Moment hierarchy for the spin-2 Heisenberg model on the hyperhoneycomb lattice, J = (1, 1)

Spins 2 sit on the infinite hyperhoneycomb lattice (the three-coordinated net (10,3)-b). Its 3D cell has four sites (A1 to A4), and A2(0,1,0) is A2 shifted by (0,1,0) cells. Each cell's six bonds form two symmetry classes:
class 1, J₁ = 1: A1–A4, A2–A3 (making dimers)
class 2, J₂ = 1: A1–A2, A1–A2(0,1,0), A3–A4(0,0,−1), A3–A4(1,0,−1) (making chains)
H = Σ J Sᵢ·Sⱼ counts each bond once, with ħ = 1. Bound the ground-state energy per site, e.

Bounds and proved ranges are rounded outwards (lower ends down, upper ends up), and a tiny safety margin can shift even round values. Gaps and percentages come from the printed numbers.

Let c₁, c₂ be the means of ⟨S·S⟩ over each class. Then e = 0.5 c₁ + c₂. Squares give a first bound. Their four-spin terms cancel by S×S = iS, and an unbonded pair is given its extreme S·S.
Let S be A1's spin, and L₁ the spin of A4 and L₂ the sum over A2, A2(0,1,0). For U = −7S − 2L₁ − 2L₂ + iS×(L₁ + L₂) and V = 14 + S·(L₁ + L₂),
  0 ≤ U†·U + V² = 490 + 65S·L₁ + 65S·L₂ + 10L₁² + 20L₁·L₂ + 10L₂².
On average S·L₁ = c₁, S·L₂ = 2c₂, L₁² = 6, L₁·L₂ ≤ 8 and L₂² ≤ 20, so 65c₁ + 130c₂ ≥ −910.
Multiplying by 0.007692 gives e ≥ −6.99972 + R, with the remainder R = 0.00002 c₁ + 0.00004 c₂. Since c₁ ≥ −6 and c₂ ≥ −6, R ≥ −0.00036. So e ≥ −7.0001.

Any state bounds e from above. These repeat a unit along the given cell vectors, perhaps with commuting or disjoint gates on top, so that interval arithmetic can evaluate them on the infinite lattice.
optimized unit | repeated by | e ≤
four unentangled spins | (1,0,0) (0,1,0) (0,0,1) | −6 + 10⁻⁶
four spins with 6 commuting gates exp(−iθSᶻSᶻ), one a bond, in local axes | (1,0,0) (0,1,0) (0,0,1) | −6.5202
two 6-site clusters | (1,2,0) (1,−1,0) (0,1,−1) | −6.3210
two 6-site clusters joined by six 2-site gates | (1,1,−3) (1,0,0) (0,1,0) | −6.5375

The matrix ⟨P†Q⟩ over any list of operators is positive semidefinite in every state. A ground state averaged over symmetries keeps its energy, so entries can be equated under translations and 16 point operations, and many vanish or coincide by spin symmetries and time reversal. Optimizing over the remaining entries, or moments, is a semidefinite program, whose dual certificate is verified in interval arithmetic. The list is centred on A1, with 1 included, and reach is the sum of an operator's sites' distances from the centre, in bonds. For example, with A1, A4, A2 as sites 0 to 2, the matrix's real part, summed over components, includes
P \ Q | S₀ | S₁ | S₂ | iS₀×S₁ | iS₀×S₂
S₀ | 6 | c₁ | c₂ | −c₁ | −c₂
S₁ | c₁ | 6 | ⟨S₁·S₂⟩ | c₁ | 0
S₂ | c₂ | ⟨S₁·S₂⟩ | 6 | 0 | c₂
iS₀×S₁ | −c₁ | c₁ | 0 | 36 − c₁ − ⟨(S₀·S₁)²⟩ | 6⟨S₁·S₂⟩ − Re⟨(S₀·S₁)(S₀·S₂)⟩
iS₀×S₂ | −c₂ | 0 | c₂ | 6⟨S₁·S₂⟩ − Re⟨(S₀·S₁)(S₀·S₂)⟩ | 36 − c₂ − ⟨(S₀·S₂)²⟩

rung | operators added (how many) | moments | e ≥ | relative gap to −6.5375 | uncertified c₁, c₂ | seconds
1 | Sᵢ to reach 1 (4) | 4 | −9.0001 | 38% | −6.00, −6.00 | <0.1
2 | Sᵢ to reach 6 (140) | 205 | −9.0001 | 38% | −6.00, −6.00 | 0.2
3 | Sᵢ·Sⱼ on bonds to reach 5 (21) | 243 | −9.0001 | 38% | −6.00, −6.00 | 0.2
4 | Sᵢ×Sⱼ on bonds to reach 7 (45) | 413 | −6.7279 | 2.9% | −4.48, −4.49 | 0.7
5 | rank-2 SᵢSⱼ on bonds to reach 5 (21) | 413 | −6.7278 | 2.9% | −4.48, −4.49 | 0.7
6 | products of spins two steps apart to reach 4 (72) | 848 | −6.7011 | 2.5% | −4.47, −4.47 | 1
7 | three-spin products to reach 3 (36) | 1373 | −6.6710 | 2.0% | −4.45, −4.45 | 2
8 | Sᵢ to reach 7 (217); Sᵢ·Sⱼ on bonds to reach 13 (261); Sᵢ×Sⱼ on bonds to reach 11 (159); rank-2 SᵢSⱼ on bonds to reach 13 (261); products of spins two steps apart to reach 6 (162); three-spin products to reach 8 (120) | 6006 | −6.6601 | 1.9% | −4.44, −4.44 | 130
Rank 2 is the symmetric traceless part of the tensor product, and pairs two steps apart get all three products. Three-spin products live on connected triples, as Sᵢ(Sⱼ·Sₖ) and Sᵢ·(Sⱼ×Sₖ). The levels of a two-arm star require 2c₂ ≥ −10, but rungs 1, 2 and 3 have −12.00, −12.00 and −12.00. Rung 4 has −8.98.

Starting from rung 7's −6.6710, each group of operators is either dropped or extended by one shell, and the extensions' gains were used to choose rung 8:
operators | e ≥ if dropped | next reach (how many) | moments | e ≥ if extended
Sᵢ | −6.7584 | 7 (217) | 1720 | −6.6688
Sᵢ·Sⱼ on bonds | −6.6841 | 7 (45) | 1476 | −6.6710
Sᵢ×Sⱼ on bonds | −6.7403 | 9 (93) | 1697 | −6.6669
rank-2 SᵢSⱼ on bonds | −6.6710 | 7 (45) | 1476 | −6.6710
products of spins two steps apart | −6.6865 | 6 (162) | 1902 | −6.6687
three-spin products | −6.7011 | 5 (48) | 1518 | −6.6706
Dropping Sᵢ costs most, 0.0874 or 65% of that rung's gap. Of the extensions that were run, that of Sᵢ×Sⱼ on bonds gains most, 0.0041 or 3.1% of that rung's gap.

Rung 8 raises the −7.0001 worked out above to −6.6601, with a separate certificate that isn't printed. So −6.6601 ≤ e ≤ −6.5375, which is 0.5375 to 0.6601 below the unentangled state's −6. Quantum Monte Carlo on 1024 sites at temperature 1/20 gives an uncertified −6.6308 ± 0.0012, 24% of the way from the lower bound to the upper. Minimizing and maximizing a mean under rung 7 and e ≤ −6.5375 bounds it too.
symmetry-averaged mean | rung 8, uncertified | best trial state | proved range
c₁ | −4.441 | −4.163 | −4.967 to −3.728
c₂ | −4.440 | −4.456 | −4.674 to −4.054
S·S on A1–A3 (2 steps) | 3.630 | not run | 3.054 to 3.918
S·S on A1–A1(0,1,0) (2 steps) | 3.627 | not run | 2.920 to 3.940
S·S on A1–A4(1,0,0) (3 steps) | −3.485 | not run | −4.043 to −2.590
S·S on A1–A4(0,0,−1) (3 steps) | −3.486 | not run | −4.026 to −2.500
S·S on A1–A1(1,0,0) (4 steps) | 3.418 | not run | not run

At other values of the spin S, rung 7 and a state with commuting gates, its repeating unit and angles chosen afresh for each row, give these bounds, beside the rung's uncertified means, all divided by S²:
S | e/S² ≥ | e/S² ≤ | relative gap | c₁ | c₂ | S·S on A1–A3
1/2 | −2.2596 | −2.0765 | 8.8% | −1.51 | −1.51 | 0.74
1 | −1.8564 | −1.7696 | 4.9% | −1.24 | −1.24 | 0.82
3/2 | −1.7285 | −1.6755 | 3.2% | −1.15 | −1.15 | 0.88
5/2 | −1.6325 | −1.6032 | 1.8% | −1.09 | −1.09 | 0.93
3 | −1.6094 | −1.5856 | 1.5% | −1.07 | −1.07 | 0.94